Closed-form bounds for a 16-site piece of the square lattice in the Hubbard model

The sites, with one orbital each, lie on a square grid:

 1   2   3   4
 5   6   7   8   9
    10      11  12
    13  14  15
        16

The 20 nearest-neighbour bonds are 1–2–3–4, 5–6–7–8–9, 11–12, 13–14–15, 1–5, 2–6, 3–7, 4–8, 6–10, 8–11, 9–12, 10–13, 11–15 and 14–16. The Hamiltonian is H = −t Σ hᵢⱼ + U Σ nᵢ↑nᵢ↓, where hᵢⱼ = Σσ (c†ᵢσ cⱼσ + h.c.) hops along a bond. Here t = 1 and U = 4, so energies are in units of t.

We bracket E₀, the lowest energy of this finite lattice model with 16 electrons, from the bond graph and its spectrum. Working figures are rounded, while bounds come from interval arithmetic.

Bounds are rounded outwards (lower ones down, upper ones up, after a tiny safety margin that can shift even round values), and working figures to the nearest. Gaps and percentages come from the printed bounds.

The graph is bipartite, with the eight sites 1, 3, 6, 8, 12, 13, 15 and 16 on one sublattice and eight on the other, so by Lieb's theorem the ground state has spin 0. Its adjacency matrix A has no zero eigenvalues, and the eigenvalues are ±x, where y = x² solves y⁸ − 20y⁷ + 147y⁶ − 501y⁵ + 823y⁴ − 628y³ + 198y² − 25y + 1 = 0. So x = 2.81883, 2.23908, 1.91039, 1.31775, 1.06423, 0.52966, 0.40848 and 0.27334. Dropping the repulsion gives E₀ ≥ −2Σx ≥ −21.124.

At half filling the repulsion equals 2Σ(nᵢ − 1)². Shared equally among each site's bonds, it leaves 20 dimers, whose lowest states are singlets at w/2 − √(w²/4 + 4), with w the mean of 4/degree over the two ends.

degrees | bonds | w | energy ≥
1 and 3 | 1 | 8/3 | −1.0704
2 and 2 | 3 | 2 | −1.2361
2 and 3 | 6 | 5/3 | −1.3334
2 and 4 | 4 | 3/2 | −1.3861
3 and 3 | 2 | 4/3 | −1.4416
3 and 4 | 4 | 7/6 | −1.5001

These add up to −27.2071, worse than dropping the repulsion. Give each site all of its repulsion and half of each hop. Its d neighbours act as one orbital with hopping √d/2, so that star's lowest energy is 1 − √(1 + d). With one of degree 1, eight of degree 2, five of degree 3 and two of degree 4, E₀ ≥ −0.4143 − 8×0.7321 − 5×1.0000 − 2×1.2361 = −13.7433.

Langer and Mattis's bound splits H − 16 by spin, into two copies of Tσ + Σsᵢ(nᵢσ − ½), where Tσ is one spin's hopping and sᵢ = 2nᵢ,−σ − 1 = ±1 is conserved. With s the diagonal matrix of those signs, each is at least −½tr√(A² + 1 − (As + sA)). Changing sign on one sublattice reverses only the last term, so by concavity it can be dropped:
E₀ ≥ 16 − tr√(A² + 1) ≈ 16 − 2(2.9910 + 2.4522 + 2.1563 + 1.6542 + 1.4603 + 1.1316 + 1.0802 + 1.0367) = −11.9250, and the certified bound is E₀ ≥ −11.926.

For upper bounds, let the two spins fill the negative levels of −A with opposite staggered potentials ±Δ. At Δ = 1.5, with ω = √(x² + Δ²), each eigenvalue ±x contributes −x²/ω to the hopping energy and Δ/ω to the total staggered moment.

x | eigenvalues | ω | x²/ω | Δ/ω
2.81883 | 2 | 3.1931 | 2.4884 | 0.4698
2.23908 | 2 | 2.6951 | 1.8602 | 0.5566
1.91039 | 2 | 2.4289 | 1.5026 | 0.6176
1.31775 | 2 | 1.9966 | 0.8697 | 0.7513
1.06423 | 2 | 1.8392 | 0.6158 | 0.8156
0.52966 | 2 | 1.5908 | 0.1764 | 0.9429
0.40848 | 2 | 1.5546 | 0.1073 | 0.9649
0.27334 | 2 | 1.5247 | 0.0490 | 0.9838

The hopping energy is −15.3388, and the moment per site is m = 0.76281. Each site's double occupancy is (1 − mᵢ²)/4, and uneven moments only lower the total, so this spin-density wave's repulsion is at most 16(1 − m²) ≈ 6.6899, and E₀ ≤ −8.648. A self-consistent unrestricted determinant reaches −8.698, with |n↑ − n↓| = 0.89 (16), 0.81 (4, 5, 9, 12), 0.80 (1), 0.78 (10, 13, 15), 0.75 (2, 7), 0.73 (3), 0.72 (11), 0.68 (14), 0.67 (8) and 0.66 (6) on the sites in brackets.

The free determinant Φ can also be mixed with Σ(nᵢ↑ − ½)(nᵢ↓ − ½)Φ. Φ's bond orders pᵢⱼ = (sign A)ᵢⱼ are 0.474 (1–2), 0.734 (1–5), 0.691 (2–3), 0.250 (2–6), 0.475 (3–4), 0.323 (3–7), 0.619 (4–8), 0.403 (5–6), 0.643 (6–7), 0.461 (6–10), 0.397 (7–8), 0.401 (8–9), 0.300 (8–11), 0.746 (9–12), 0.795 (10–13), 0.416 (11–12), 0.780 (11–15), 0.438 (13–14), 0.437 (14–15) and 0.778 (14–16). Before rounding, they have Σp⁴ = 2.8389 over all pairs and Σp³ = 3.9114 over bonds. By Wick's theorem the new state has norm² v = (16 + 2×2.8389)/16 = 1.3549, and lies (21.1235 + 2×3.9114)/(4v) = 5.3410 above Φ. This two-state mixture has about −5.1235 + 2.6705 − √(2.6705² + 16v), and gives E₀ ≤ −7.820.

A product of singlets puts the two-electron ground state on 1–5, 2–6, 3–7, 4–8, 9–12, 10–13, 11–15 and 14–16 (2 − √8 = −0.8284 each). The other 12 bonds average to zero, so E₀ ≤ −6.627.

With the unrestricted determinant, −11.926 ≤ E₀ ≤ −8.698, a gap of 37% of that state's binding energy from separate sites. Redoing the closed-form constructions at other U, with Δ retuned (to 0, the free determinant, for U ≤ 1), gives:

U | E₀ ≥ | ≤ spin-density wave | ≤ two-state mixture | ≤ product of singlets | gap to the best of these
0.5 | −19.292 | −19.123 | −19.186 | −14.124 | 0.55%
1 | −17.759 | −17.123 | −17.366 | −12.492 | 2.3%
2 | −15.322 | −13.335 | −13.995 | −9.888 | 9.5%
8 | −8.028 | −4.796 | 3.860 | −3.777 | 67%
16 | −4.652 | −2.473 | 26.733 | −1.969 | 88%